Weighted clusters for the spin-1/2 XXZ model in a field on the stacked Lieb lattice, J = (1, 1, 1), Δ = 0.5, h = 1.2

Spins 1/2 sit on the infinite stacked Lieb lattice (identical layers directly above each other). Its 3D cell has three sites (A, B1, B2), and B1(0,1,0) is B1 shifted by (0,1,0) cells. Each cell's seven bonds form three symmetry classes:
class 1, J₁ = 1: A–B1, A–B1(0,1,0), A–B2, A–B2(1,0,0) (in a layer, making sheets)
class 2, J₂ = 1: A–A(0,0,1) (between layers, making chains)
class 3, J₃ = 1: B1–B1(0,0,1), B2–B2(0,0,1) (between layers, making chains)
H = Σ J (SˣᵢSˣⱼ + SʸᵢSʸⱼ + Δ SᶻᵢSᶻⱼ) − h Σ Sᶻᵢ counts each bond once, with Δ = 0.5, h = 1.2 and ħ = 1. Bound the ground-state energy per site, e.

Bounds are rounded outwards (lower ones down, upper ones up), and the levels in the term-by-term sum down. Unless stated otherwise, gaps and percentages come from the printed numbers.

Let t₁, t₂, t₃ be the means of ⟨SˣSˣ + SʸSʸ⟩ over each class, z₁, z₂, z₃ those of ⟨SᶻSᶻ⟩ over each class and m(A), m(B) those of ⟨Sᶻ⟩ over each letter's sites. Then e = (4/3)t₁ + (1/3)t₂ + (2/3)t₃ + (2/3)z₁ + (1/6)z₂ + (1/3)z₃ − 0.4 m(A) − 0.8 m(B). Let each bond take the field 0.2 |J| from an A site and 0.3 |J| from a B site. One bond splits by its total Sᶻ, with levels −0.125 ± √0.2525, −0.125, 0.375 in class 1; −0.625, 0.375, −0.075, 0.325 in class 2; −0.625, 0.375, −0.175, 0.425 in class 3. Term by term, e ≥ −(4/3) × 0.6275 − 0.625 > −1.4617.

Any state bounds e from above. These repeat a unit along the given cell vectors, perhaps with commuting or disjoint gates on top, so that interval arithmetic can evaluate them on the infinite lattice.
optimized unit | repeated by | e ≤
six unentangled spins | (1,0,0) (0,1,0) (0,0,2) | −0.6915
six spins with 14 commuting gates exp(−iθSᶻSᶻ), one a bond, in local axes | (1,0,0) (0,1,0) (0,0,2) | −0.7529
one 16-site and one 8-site cluster | (1,1,0) (1,−1,2) (1,−1,−2) | −0.7326
one 16-site and one 8-site cluster joined by six 4-site gates | (1,1,0) (1,−1,2) (1,−1,−2) | −0.7542

For Anderson's cluster bound, spread one cell's total couplings, 4 for t₁, 1 for t₂, 2 for t₃, 2 for z₁, 0.5 for z₂, 1 for z₃, −1.2 for m(A) and −2.4 for m(B), over the matching terms in a cluster, to make an operator W. Averaged over its symmetry copies, ⟨W⟩ = 3e in the ground state, so e ≥ λ/3 for its lowest eigenvalue λ. The weights can be tuned, and other terms added with weights that cancel over equivalent places, since neither changes that average. These are six of 48 clusters tried with tuned weights, each the best trade-off of bound and simplicity in its size range, except V, picked as a weaker contrast:
I, a class-3 bond with four of its six neighbours: B1, B1(0,0,1), A, A(0,−1,0), A(0,0,1), A(0,−1,1)
II, B1 with its four neighbours and three further sites: B1, A(0,−1,0), A, B1(0,0,1), B1(0,0,−1), A(0,−1,1), A(0,−1,−1), B1(0,−1,0)
III, a class-1 bond with its eight neighbours: A, B1, A(0,−1,0), B1(0,1,0), A(0,0,1), A(0,0,−1), B1(0,0,1), B1(0,0,−1), B2, B2(1,0,0)
IV, a class-1 bond with its eight neighbours and two further sites: A, B1, A(0,−1,0), B1(0,1,0), A(0,0,1), A(0,0,−1), B1(0,0,1), B1(0,0,−1), B2, B2(1,0,0), B1(0,0,2), B1(0,0,−2)
V, a class-2 bond with its ten neighbours: A, A(0,0,1), A(0,0,−1), A(0,0,2), B1, B2, B1(0,1,0), B1(0,0,1), B2(1,0,0), B2(0,0,1), B1(0,1,1), B2(1,0,1)
VI, a class-1 bond with its eight neighbours and four further sites: A, B1, A(0,−1,0), B1(0,1,0), A(0,0,1), A(0,0,−1), B1(0,0,1), B1(0,0,−1), B2, B2(1,0,0), A(0,−1,1), A(0,−1,−1), B1(0,0,2), B1(0,0,−2)

The table has certified lower bounds on e, with the number of free weights in brackets. The gap is from a row's best bound to the best trial state's energy, relative to that energy's magnitude, 0.7542.
cluster | sites | bonds by class | equal weights | tuned weights | added pair terms | added three-site terms | gap | seconds
I | 6 | 4+2+1 | −0.8871 | none free | none free | none free | 18% | 0.2
II | 8 | 5+2+2 | −0.9261 | −0.8430 (10) | −0.8387 (16) | −0.8366 (50) | 11% | 2
III | 10 | 7+2+2 | −0.9473 | −0.8110 (13) | −0.8023 (25) | −0.8003 (93) | 6.1% | 14
IV | 12 | 7+2+4 | −0.9279 | −0.8046 (16) | −0.7964 (36) | −0.7951 (158)* | 5.4% | 57
V | 12 | 8+3+4 | −0.8895 | −0.8327 (3) | −0.8285 (5) | −0.8277 (17) | 9.7% | 7
VI | 14 | 9+4+4 | −0.9379 | −0.7996 (21) | −0.7890 (55)* | not run | 4.6% | 72
A * marks a search that stopped early. On VI, tuned weights close 75% of the gap from −0.9379 and added pair terms 5.8%. The 10 sites of III beat the 12 of V by 0.0274.

Number the sites of V from 1 to 12. Each row's terms share its weight evenly.
for | terms | equal weight | mean in a ground state of that W | tuned weight
t₁ | 1–5, 1–6, 1–7, 1–9, 2–8, 2–10, 2–11, 2–12 | 4 | −0.262 | 4
t₂ | 1–2 | 1/3 | −0.225 | 0.5
t₂ | 1–3, 2–4 | 2/3 | −0.135 | 0.5
t₃ | 5–8, 6–10, 7–11, 9–12 | 2 | −0.321 | 2
z₁ | 1–5, 1–6, 1–7, 1–9, 2–8, 2–10, 2–11, 2–12 | 2 | −0.059 | 2
z₂ | 1–2 | 1/6 | −0.028 | 0.2
z₂ | 1–3, 2–4 | 1/3 | −0.014 | 0.3
z₃ | 5–8, 6–10, 7–11, 9–12 | 1 | −0.085 | 1
m(A) | 1, 2 | −0.6 | −0.001 | −1.1
m(A) | 3, 4 | −0.6 | 0.450 | −0.1
m(B) | 5, 6, 7, 8, 9, 10, 11, 12 | −2.4 | 0.138 | −2.4
Equal weights let m(A) be −0.001 on site 1 but 0.450 on the equivalent site 3. Tuning gives these two terms the weights −0.55 and −0.050, and both means become 0.107 in a mixture of the tuned W's lowest states. For total Sᶻ = 0, 1, 2, 3, 4, W's lowest levels are −2.4399, −2.4977, −2.4987, −2.4082, −2.1946, and no other sector goes below the least of them. With these rounded weights, interval Cholesky factorization proves W ≥ −2.4988, so e ≥ −0.8330. The table's −0.8327 comes from a separate certificate, with the weights tuned to seven decimals.

That optimum still tells apart operators that the lattice makes equivalent. Added terms equalize the sets (a) and (b) in turn.
set | added terms | mean just before its turn | weight
(a) | Sᶻ₁Sᶻ₈, Sᶻ₁Sᶻ₁₀, Sᶻ₁Sᶻ₁₁, Sᶻ₁Sᶻ₁₂, Sᶻ₂Sᶻ₅, Sᶻ₂Sᶻ₆, Sᶻ₂Sᶻ₇, Sᶻ₂Sᶻ₉ | 0.017 | 1.9
(a) | Sᶻ₃Sᶻ₅, Sᶻ₃Sᶻ₆, Sᶻ₃Sᶻ₇, Sᶻ₃Sᶻ₉, Sᶻ₄Sᶻ₈, Sᶻ₄Sᶻ₁₀, Sᶻ₄Sᶻ₁₁, Sᶻ₄Sᶻ₁₂ | 0.002 | −1.9
(b) | SˣSˣ + SʸSʸ on 1–8, 1–10, 1–11, 1–12, 2–5, 2–6, 2–7, 2–9 | 0.209 | 0.8
(b) | SˣSˣ + SʸSʸ on 3–5, 3–6, 3–7, 3–9, 4–8, 4–10, 4–11, 4–12 | 0.203 | −0.8
The eleven earlier weights are now 4, 0.2, 0.8, 2, 2, 0.8, −0.3, 1, −1.3, 0.1, −2.4. With this rounding, W ≥ −2.4864, so e ≥ −0.8288, a gain of 0.0042. With unrounded weights, the two steps bring 84% and 16% of the gain. The table's −0.8285 comes from a separate certificate, with the weights tuned to seven decimals.

The best lower bound is the table's entry for VI with added pair terms, whose certificate isn't printed. So −0.7890 ≤ e ≤ −0.7542, which is 0.0627 to 0.0975 below the unentangled state's −0.6915. Diagonalizing 12 sites with periods (1,1,0) (1,0,−2) (1,−1,0) gives an uncertified −0.7940, which the lower bound rules out for the infinite lattice.
uncertified mean | optimum of cluster VI | best trial state | difference × coefficient in e
t₁ | −0.2516 | −0.2413 | 0.0137
t₂ | −0.2586 | −0.2417 | 0.0056
t₃ | −0.2467 | −0.2284 | 0.0122
z₁ | −0.0253 | −0.0195 | 0.0039
z₂ | −0.0272 | −0.0213 | 0.0010
z₃ | −0.0132 | 0.0019 | 0.0050
m(A) | 0.0893 | 0.0920 | −0.0011
m(B) | 0.1760 | 0.1838 | −0.0062
The last column adds up to 0.0341, which differs from cluster VI's gap of 0.0348 as its optimum's means are only approximate.

Retuning cluster IV, without added terms, at other values of h gives these bounds, beside some of its uncertified means:
h | e ≥ | m(A) | m(B)
0.45 | −0.7304 | 0.03 | 0.07
0.7 | −0.7478 | 0.05 | 0.10
0.95 | −0.7720 | 0.07 | 0.13
1.45 | −0.8450 | 0.11 | 0.20
1.7 | −0.8926 | 0.13 | 0.25
2.2 | −1.0137 | 0.17 | 0.32
Used as a trial state at another h, the original ground state has energy e + (−(1/3)m(A) − (2/3)m(B))(h − 1.2), which can't be below that row's bound. Since e ≤ −0.7542, h = 2.2 gives (1/3)m(A) + (2/3)m(B) ≤ (−1.0137 + 0.7542)/(−1) ≤ 0.260 and h = 0.45 gives (1/3)m(A) + (2/3)m(B) ≥ (−0.7304 + 0.7542)/0.75 ≥ 0.031.